Which excitation classes a density-matrix bound needs: maleic anhydride (C₄H₂O₃), (10e, 10o)

The model geometry is planar C2v, with these bond lengths in Å: C1–O1, C4–O2 1.19; C1–C2, C3–C4 1.49; C1–O3, C4–O3 1.37; C2–C3 1.33; C2–H1, C3–H2 1.07. Angles: O3–C1–C2 107°, O1–C1–C2 130°, H1–C2–C1 122°. H is the Coulomb Hamiltonian of 10 electrons in the 10 natural orbitals of a ¹A₁ CASSCF/6-31G solution, with 20 inner orbitals (11 a₁, 1 b₁, 8 b₂) kept full. This finite model is defined by its integrals in double precision, and its lower bounds say nothing about the continuum.

Orbitals (C2v labels; main atomic weights):
1 (a₁): σ(C1–C2, C3–C4); C2/C3 2p 48%, C1/C4 2p 28%
2 (b₂): σ(C1–C2, C3–C4); C 2p 66%, C1/C4 2s 19%
3 (b₁): π(C–O, C–C); C2/C3 2p 45%, O1/O2 2p 27%
4 (a₂): π(C1–O1, C4–O2); O1/O2 2p 56%, C1/C4 2p 42%
5 (b₁): π(C2–C3); C2/C3 2p 50%, O1/O2 2p 45%
6 (a₂): mixed π; C2/C3 2p 42%, O1/O2 2p 31%
7 (b₁): π*(C–O); C1/C4 2p 56%, O1/O2 2p 28%
8 (a₂): π*(C–C); C2/C3 2p 56%, C1/C4 2p 31%
9 (a₁): σ*(C1–C2, C3–C4); C2/C3 2p 28%, C1/C4 2s 26%, C1/C4 2p 23%
10 (b₂): σ*(C1–C2, C3–C4); C2/C3 2p 38%, C1/C4 2s 23%, C1/C4 2p 20%

The determinant Φ with occupations |2222200000⟩ lies at −377.0228 hartree. E is H's lowest singlet eigenvalue, in millihartree (mEh) from there, and −E will be called the correlation energy. If operators are sorted by whether each index is filled or empty in Φ, which classes tighten the lower bound?

Energy bounds are rounded outwards (lower ones down, upper ones up). The gaps and percentages that follow come from the printed numbers.

⟨H⟩ is linear in the one- and two-electron density matrices (the moments), so its minimum under conditions that every state obeys is a lower bound, here certified in interval arithmetic. The minimizing moments are called the optimum. With annihilators a, occupations n = a†a and their total N, ⟨B†B⟩ ≥ 0 for any linear combination B of monomials aa (D), a†a† (Q) or a†a (G). For aaa (T1) or a†aa (T2), the three-electron terms cancel in ⟨B†B + BB†⟩ ≥ 0. The moments are spin-invariant, and obey the sum rules ⟨X(N − 10)⟩ = ⟨XS_z⟩ = 0 for X = 1 or a†a.

Full CI (4,936 ¹A₁ functions) gives a state Ψ with the leading weights |2222200000⟩ 0.857, |2222020000⟩ 0.024, |2212110100⟩ 0.022, |2221111000⟩ 0.018, |2211211000⟩ 0.0084, |1122200011⟩ 0.0061 and occupations 1.980, 1.980, 1.932, 1.926, 1.880, 0.135, 0.067, 0.060, 0.020, 0.019. Ψ proves E ≤ −147.903 and is numerically exact, so a lower bound's gap to that is its own slack. DQG gives E ≥ −166.98 in 0.4 s, a gap of 19.077 mEh, or 13% of the correlation energy.

Write o for an annihilator on the filled orbitals 1, 2, 3, 4 and 5, and v for one on the empty 6, 7, 8, 9 and 10. The column Φ has ⟨B†B⟩, or ⟨B†B + BB†⟩, in Φ for a monomial B on distinct spin orbitals. Moments are uncertified. Barring one class of monomials from the B of DQG gives:
class | monomials | Φ | E ≥ without it | factor on the gap
oo (D) | C(10,2) = 45 | 1 | −171.1 | ×1.22
ov (D) | 10×10 = 100 | 0 | −170.7 | ×1.19
vv (D) | C(10,2) = 45 | 0 | −171.1 | ×1.22
o†o† (Q) | C(10,2) = 45 | 0 | −171.7 | ×1.25
o†v† (Q) | 10×10 = 100 | 0 | −168.3 | ×1.07
v†v† (Q) | C(10,2) = 45 | 1 | −171.6 | ×1.24
o†o (G) | 10×10 = 100 | 0 | −956 | ×42.4
o†v (G) | 10×10 = 100 | 0 | −512 | ×19.1
v†o (G) | 10×10 = 100 | 1 | −393 | ×12.8
v†v (G) | 10×10 = 100 | 0 | −1106 | ×50.2

Without vv, the optimum violates D, for example on orbitals 5 [π(C2–C3)], 6 [mixed π] and 10 [σ*(C1–C2, C3–C4)]. Take B₁ = a₅↓a₅↑, B₂ = a₆↓a₆↑ and B₃ = a₁₀↓a₁₀↑.
rounded mean of | Ψ | optimum
B₁†B₁ = n₅↑n₅↓ | 0.914 | 0.913
B₂†B₂ = n₆↑n₆↓ | 0.038 | 0.050
B₃†B₃ = n₁₀↑n₁₀↓ | 0.003 | 0.004
B₁†B₂ = a†₅↑a†₅↓a₆↓a₆↑ | −0.153 | −0.187
B₁†B₃ = a†₅↑a†₅↓a₁₀↓a₁₀↑ | −0.002 | −0.025
B₂†B₃ = a†₆↑a†₆↓a₁₀↓a₁₀↑ | 0.002 | −0.012
For B = B₁ + 3B₂ + 4B₃, the last column gives ⟨B†B⟩ = 0.913 + 9×0.050 + 16×0.004 − 6×0.187 − 8×0.025 − 24×0.012 = −0.183, against 0.418 in Ψ.

Without o†o†, the optimum violates Q, for example on orbitals 2 [σ(C1–C2, C3–C4)], 5 [π(C2–C3)] and 6 [mixed π]. Take B₁ = a†₆↑a†₆↓, B₂ = a†₅↑a†₅↓ and B₃ = a†₂↑a†₂↓.
rounded mean of | Ψ | optimum
B₁†B₁ = (1−n₆↑)(1−n₆↓) = 1 − n₆↑ − n₆↓ + n₆↑n₆↓ | 0.903 | 0.889
B₂†B₂ = (1−n₅↑)(1−n₅↓) = 1 − n₅↑ − n₅↓ + n₅↑n₅↓ | 0.033 | 0.056
B₃†B₃ = (1−n₂↑)(1−n₂↓) = 1 − n₂↑ − n₂↓ + n₂↑n₂↓ | 0.004 | 0.005
B₁†B₂ = a₆↓a₆↑a†₅↑a†₅↓ = a†₅↑a†₅↓a₆↓a₆↑ | −0.153 | −0.180
B₁†B₃ = a₆↓a₆↑a†₂↑a†₂↓ = a†₂↑a†₂↓a₆↓a₆↑ | −0.013 | −0.080
B₂†B₃ = a₅↓a₅↑a†₂↑a†₂↓ = a†₂↑a†₂↓a₅↓a₅↑ | 0.003 | −0.005
For B = B₁ + 2B₂ + 4B₃, the last column gives ⟨B†B⟩ = 0.889 + 4×0.056 + 16×0.005 − 4×0.180 − 8×0.080 − 16×0.005 = −0.247, against 0.431 in Ψ.

Without v†v, the optimum violates G, for example on orbitals 9, 10 [σ*(C1–C2, C3–C4)]. Take B₁ = a†₁₀↓a₉↓ and B₂ = a†₉↑a₁₀↑.
rounded mean of | Ψ | optimum
B₁†B₁ = n₉↓(1−n₁₀↓) = n₉↓ − n₉↓n₁₀↓ | 0.010 | −0.050
B₂†B₂ = (1−n₉↑)n₁₀↑ = n₁₀↑ − n₉↑n₁₀↑ | 0.009 | −0.050
B₁†B₂ = a†₉↓a₁₀↓a†₉↑a₁₀↑ = a†₉↑a†₉↓a₁₀↓a₁₀↑ | 0.004 | −0.351
The last column's −0.050 for B₁ is already impossible, and the cross term makes it worse. For B = B₁ + B₂, ⟨B†B⟩ = −0.050 − 0.050 − 2×0.351 = −0.802, against 0.027 in Ψ.

Now add one three-index class to DQG. An eigenvalue is the least value of a condition's mean square over B with coefficients of norm 1, here at the DQG optimum (– if above −10⁻⁵).
class | monomials | Φ | eigenvalue | E ≥ | gap closed
ooo (T1) | C(10,3) = 120 | 1 | – | −166.98 | 0%
oov (T1) | C(10,2)×10 = 450 | 0 | −0.0076 | −162.10 | 26%
ovv (T1) | 10×C(10,2) = 450 | 0 | −0.0073 | −162.96 | 21%
vvv (T1) | C(10,3) = 120 | 1 | – | −166.98 | 0%
o†oo (T2) | 10×C(10,2) = 450 | 0 | −0.0067 | −166.82 | 0.8%
o†ov (T2) | 10×10×10 = 1000 | 0 | −0.0079 | −162.87 | 22%
o†vv (T2) | 10×C(10,2) = 450 | 1 | – | −166.98 | 0%
v†oo (T2) | 10×C(10,2) = 450 | 1 | – | −166.98 | 0%
v†ov (T2) | 10×10×10 = 1000 | 0 | −0.0088 | −162.84 | 22%
v†vv (T2) | 10×C(10,2) = 450 | 0 | −0.0076 | −166.60 | 2.0%

Within oov, the DQG optimum violates T1, for example on orbitals 3 [π(C–O, C–C)], 4 [π(C1–O1, C4–O2)], 5 [π(C2–C3)], 6 [mixed π] and 8 [π*(C–C)]. Take B₁ = a₆↑a₄↑a₃↑ and B₂ = a₈↑a₅↑a₄↑ (braces are anticommutators).
rounded mean of | Ψ | DQG
{B₁†, B₁} = n₃↑n₄↑n₆↑ + (1−n₃↑)(1−n₄↑)(1−n₆↑) = 1 − n₃↑ − n₄↑ − n₆↑ + n₃↑n₄↑ + n₃↑n₆↑ + n₄↑n₆↑ | 0.0347 | 0.0474
{B₂†, B₂} = n₄↑n₅↑n₈↑ + (1−n₄↑)(1−n₅↑)(1−n₈↑) | 0.0113 | 0.0049
{B₁†, B₂} = −[n₄↑ + (1−n₄↑)]a†₃↑a†₆↑a₈↑a₅↑ = −a†₃↑a†₆↑a₈↑a₅↑ | 0.0175 | 0.0194
In the last column the cross term's size exceeds the Cauchy–Schwarz limit √(0.0474×0.0049) = 0.0152. For B = B₁ − 2B₂, ⟨B†B + BB†⟩ = 0.0474 + 4×0.0049 − 4×0.0194 = −0.0106, against 0.0099 in Ψ. Alone, this 2×2 block gives E ≥ −166.96, closing 0.1% of the gap.

Two classes in the same B also bring their cross terms. The best six of the 21 pairs within T1 or T2:
pair | their separate shares | E ≥ | gap closed
oov with ovv | 26% and 21% | −157.22 | 51%
o†oo with v†ov | 0.8% and 22% | −157.29 | 51%
o†ov with v†vv | 22% and 2.0% | −157.68 | 49%
o†ov with v†ov | 22% and 22% | −158.37 | 45%
o†vv with v†ov | 0% and 22% | −159.80 | 38%
ooo with ovv | 0% and 21% | −159.98 | 37%

Across oov and ovv, the DQG optimum violates T1, for example on orbitals 1, 2 [σ(C1–C2, C3–C4)], 3 [π(C–O, C–C)], 4 [π(C1–O1, C4–O2)], 5 [π(C2–C3)], 6 [mixed π], 7 [π*(C–O)], 8 [π*(C–C)] and 10 [σ*(C1–C2, C3–C4)]. Take B₁ = a₁₀↑a₈↑a₅↑, B₂ = a₁₀↑a₇↑a₄↑, B₃ = a₁₀↑a₆↑a₃↑ and B₄ = a₁₀↑a₂↑a₁↑.
rounded mean of | Ψ | DQG
{B₁†, B₁} = n₅↑n₈↑n₁₀↑ + (1−n₅↑)(1−n₈↑)(1−n₁₀↑) = 1 − n₅↑ − n₈↑ − n₁₀↑ + n₅↑n₈↑ + n₅↑n₁₀↑ + n₈↑n₁₀↑ | 0.04542 | 0.05198
{B₂†, B₂} = n₄↑n₇↑n₁₀↑ + (1−n₄↑)(1−n₇↑)(1−n₁₀↑) | 0.02143 | 0.01951
{B₃†, B₃} = n₃↑n₆↑n₁₀↑ + (1−n₃↑)(1−n₆↑)(1−n₁₀↑) | 0.01746 | 0.01734
{B₄†, B₄} = n₁↑n₂↑n₁₀↑ + (1−n₁↑)(1−n₂↑)(1−n₁₀↑) | 0.00060 | 0.00079
{B₁†, B₂} = [n₁₀↑ + (1−n₁₀↑)]a†₅↑a†₈↑a₇↑a₄↑ = a†₅↑a†₈↑a₇↑a₄↑ | −0.00689 | −0.00624
{B₁†, B₃} = [n₁₀↑ + (1−n₁₀↑)]a†₅↑a†₈↑a₆↑a₃↑ = a†₅↑a†₈↑a₆↑a₃↑ | −0.01745 | −0.01942
{B₁†, B₄} = [n₁₀↑ + (1−n₁₀↑)]a†₅↑a†₈↑a₂↑a₁↑ = a†₅↑a†₈↑a₂↑a₁↑ | −0.00002 | 0.00245
{B₂†, B₃} = [n₁₀↑ + (1−n₁₀↑)]a†₄↑a†₇↑a₆↑a₃↑ = a†₄↑a†₇↑a₆↑a₃↑ | −0.00946 | −0.00990
{B₂†, B₄} = [n₁₀↑ + (1−n₁₀↑)]a†₄↑a†₇↑a₂↑a₁↑ = a†₄↑a†₇↑a₂↑a₁↑ | −0.00003 | −0.00160
{B₃†, B₄} = [n₁₀↑ + (1−n₁₀↑)]a†₃↑a†₆↑a₂↑a₁↑ = a†₃↑a†₆↑a₂↑a₁↑ | 0.00003 | 0.00189
For B = B₁ + B₂ + 2B₃ − 3B₄, the last column gives ⟨B†B + BB†⟩ = 0.05198 + 0.01951 + 4×0.01734 + 9×0.00079 − 2×0.00624 − 4×0.01942 − 6×0.00245 − 4×0.00990 + 6×0.00160 − 12×0.00189 = −0.00958, against 0.02061 in Ψ. Alone, this 4×4 block gains next to nothing.

Across o†oo and v†ov, the DQG optimum violates T2, for example on orbitals 1, 2 [σ(C1–C2, C3–C4)], 5 [π(C2–C3)], 6 [mixed π] and 9 [σ*(C1–C2, C3–C4)]. Take B₁ = a†₅↓a₂↓a₁↑ and B₂ = a†₆↑a₉↑a₁↑.
rounded mean of | Ψ | DQG
{B₁†, B₁} = n₁↑n₂↓(1−n₅↓) + (1−n₁↑)(1−n₂↓)n₅↓ = n₅↓ + n₁↑n₂↓ − n₁↑n₅↓ − n₂↓n₅↓ | 0.0614 | 0.0675
{B₂†, B₂} = n₁↑(1−n₆↑)n₉↑ + (1−n₁↑)n₆↑(1−n₉↑) | 0.0053 | −0.0002
{B₁†, B₂} = [n₁↑ + (1−n₁↑)]a†₂↓a†₆↑a₉↑a₅↓ = a†₂↓a†₆↑a₉↑a₅↓ | 0.0059 | 0.0101
The last column's −0.0002 for B₂ is already impossible, and the cross term makes it worse. For B = B₁ − 5B₂, ⟨B†B + BB†⟩ = 0.0675 − 25×0.0002 − 10×0.0101 = −0.0385, against 0.1349 in Ψ. Alone, this 2×2 block gains next to nothing.

From the best pair, classes are added according to the eigenvalue that they expose at the last optimum.
added | eigenvalue | spin-adapted operators | E ≥ | gap over −E | DQG gap closed | seconds
oov, ovv | −0.0084 | 350 | −157.22 | 6.3% | 51% | 0.6
vvv | −0.0045 | 400 | −155.14 | 4.9% | 62% | 0.8
ooo | −0.0014 | 450 | −154.09 | 4.2% | 68% | 0.9
v†ov | −0.00065 | 825 | −153.91 | 4.1% | 69% | 1.2
o†vv | −0.0022 | 1000 | −153.36 | 3.7% | 71% | 1.5
o†oo | −0.0018 | 1175 | −151.49 | 2.4% | 81% | 1.9
o†ov | −0.00087 | 1550 | −150.77 | 1.9% | 85% | 4.3
v†vv | −0.00042 | 1725 | −149.598 | 1.1% | 91% | 5.8
v†oo | −0.00020 | 1900 | −148.480 | 0.39% | 97% | 7.6

With 18% of the operators, oov and ovv bring 53% of what all of T1 and T2 bring.